Boundary terms in a cluster bound for the infinite-U Hubbard model on the edge-centred cubic lattice at n = 7/8

Spin-½ electrons move on an infinite three-dimensional lattice with sites A, B, C and D in each cell, and the operators c are projected so that no site is doubly occupied. Each cell's bonds, with the far end's cell offset in brackets, are A–B, A–C, A–D, B–A(1,0,0), C–A(0,1,0), D–A(0,0,1). Coordination numbers are 6 for A, and 2 for B, C and D.

  H = −Σ_bonds t T_ij,

with T_ij = Σ_σ (c†_iσ c_jσ + h.c.) and n_i = n_i↑ + n_i↓. Here t = 1. There are n = 7/8 electrons per site, or 7/2 per cell, and e is the ground-state energy per site.

Take the cluster A011 B011 C101 D110 A111 B111 C111 D111, with sites numbered 1 to 8 in that order. Sites are named by position, so B100 is site B of cell (1,0,0). Which equalities between the means of equivalent operators raise its lower bound on e most, starting from equal weights?

Bounds are rounded outwards (lower ones down, upper ones up). Gaps and percentages come from the printed numbers.

Averaging a ground state over the lattice's symmetries keeps its energy and gives equivalent terms equal means. The equivalent sites are B ~ C ~ D. So if a cluster operator h has the same total coefficient, for each type of term, as one cell of H − μ Σ n_i, then 4e − 3.5μ = ⟨h⟩, which is at least the lowest level λ of h over all sectors of particle number and Sᶻ. Each bound has its own best μ, and a cluster's means refer to a mixture of the lowest states of h with the right density. The cluster has the bonds 12 25 35 45 56 57 58. Equal weights give
  h = −(6/7)(T_12 + T_25 + T_35 + T_45 + T_56 + T_57 + T_58) − μ[0.5(n_1 + n_2 + n_3 + n_4 + n_5 + n_6 + n_7 + n_8)],
and e ≥ −0.5333 at μ ≈ 1.60. The largest sector has 560 states. Some of the means that should agree are (uncertified)
  T_12 0.089, T_25 0.462, T_35 0.387, T_56 0.387;
  n_1 0.982, n_5 0.518;
  n_2 0.889, n_3 0.922, n_6 0.922.

Upper bounds come from trial states. Uncorrelated sites, filled at random, have energy 0. A Fermi sea with one fixed spin direction on each site (a net spin of 0.44 per site) gives e ≤ −0.3521. Separate rods holding 5/6 of the bonds, in matrix-product states of bond dimension 50, give e ≤ −0.3215. A gap is the distance from a lower bound to −0.3521, relative to the energy 0.3521 gained over the uncorrelated sites.

If operators F and G are equivalent in the lattice, a multiple of F − G may be added to h, and the best one forces ⟨F⟩ = ⟨G⟩. Below, operators are averaged over the permutations generated by (4 8) and (3 4)(7 8). We write S_i for the spin at i. For the five types of operator whose means disagree most, among simple ones on up to three orbitals, imposing just the most violated relation gives
  n_1 − n_5, with mean 0.464: e ≥ −0.4546;
  n_1 n_2 − n_2 n_5, with mean 0.464: e ≥ −0.4546;
  n_1 T_25 − n_5 T_12, with mean 0.373: e ≥ −0.4792;
  T_25 − T_12, with mean 0.373: e ≥ −0.4792;
  n_3 T_25 − n_2 T_35, with mean 0.075: e ≥ −0.5322.
Each step below makes such trials and keeps the best, reoptimizing all coefficients. An arrow is a translation, and ~ another symmetry.
step | F | G | their sites | ⟨F⟩, ⟨G⟩ before | both after | lower bound | its rise as a share of the starting gap
1 | n_1 | n_5 | A011 → A111 | 0.982, 0.518 | 0.750 | −0.4546 | 43%
2 | T_12 | T_35 | A011 B011 ~ C101 A111 | 0.471, 0.236 | 0.296 | −0.4339 | 11%
3 | n_6 T_25 | n_2 T_56 | B111 B011 A111 ~ B011 A111 B111 | 0.296, 0.247 | 0.289 | −0.4331 | 0.4%
4 | S_3·S_6 | S_3·S_4 | C101 B111 ~ C101 D110 | −0.021, −0.043 | −0.044 | −0.4331 | 0%
5 | S_2·S_6 | S_3·S_7 | B011 B111 ~ C101 C111 | −0.007, −0.046 | −0.030 | −0.4331 | 0%

Steps 3, 4 and 5 bring in operators that h did not contain. Rounded to three decimals, which removes steps 4 and 5, the final certificate, at μ = 3.247, adds to h
  1.567(n_1 − n_5) + 0.571(T_12 − T_35) + 0.143(n_6 T_25 − n_2 T_56).
With 0, 1, 2, … electrons the lowest levels are about 0.00, −4.87, −7.15, −8.74, −10.20, −11.64, −13.04, −13.097, −12.99. The proved minimum gives e ≥ [−13.0966 + 3.247 × 3.5]/4 ≥ −0.4331.

Optimizing the weights of H's terms imposes 6 relations and gives −0.4331. Whole families, with S_ij = ½ c†_i σ c_j + h.c. (σ being the Pauli matrices), add next to nothing to that. The trials were of T_ij, n_i n_j, S_i·S_j, n_k T_ij, S_k·S_ij, n_k n_i n_j and n_k S_i·S_j, alone and in combination.

Result: −0.4331 ≤ e ≤ −0.3521, a gap of 23%. The lower bound comes from step 5, as worked above.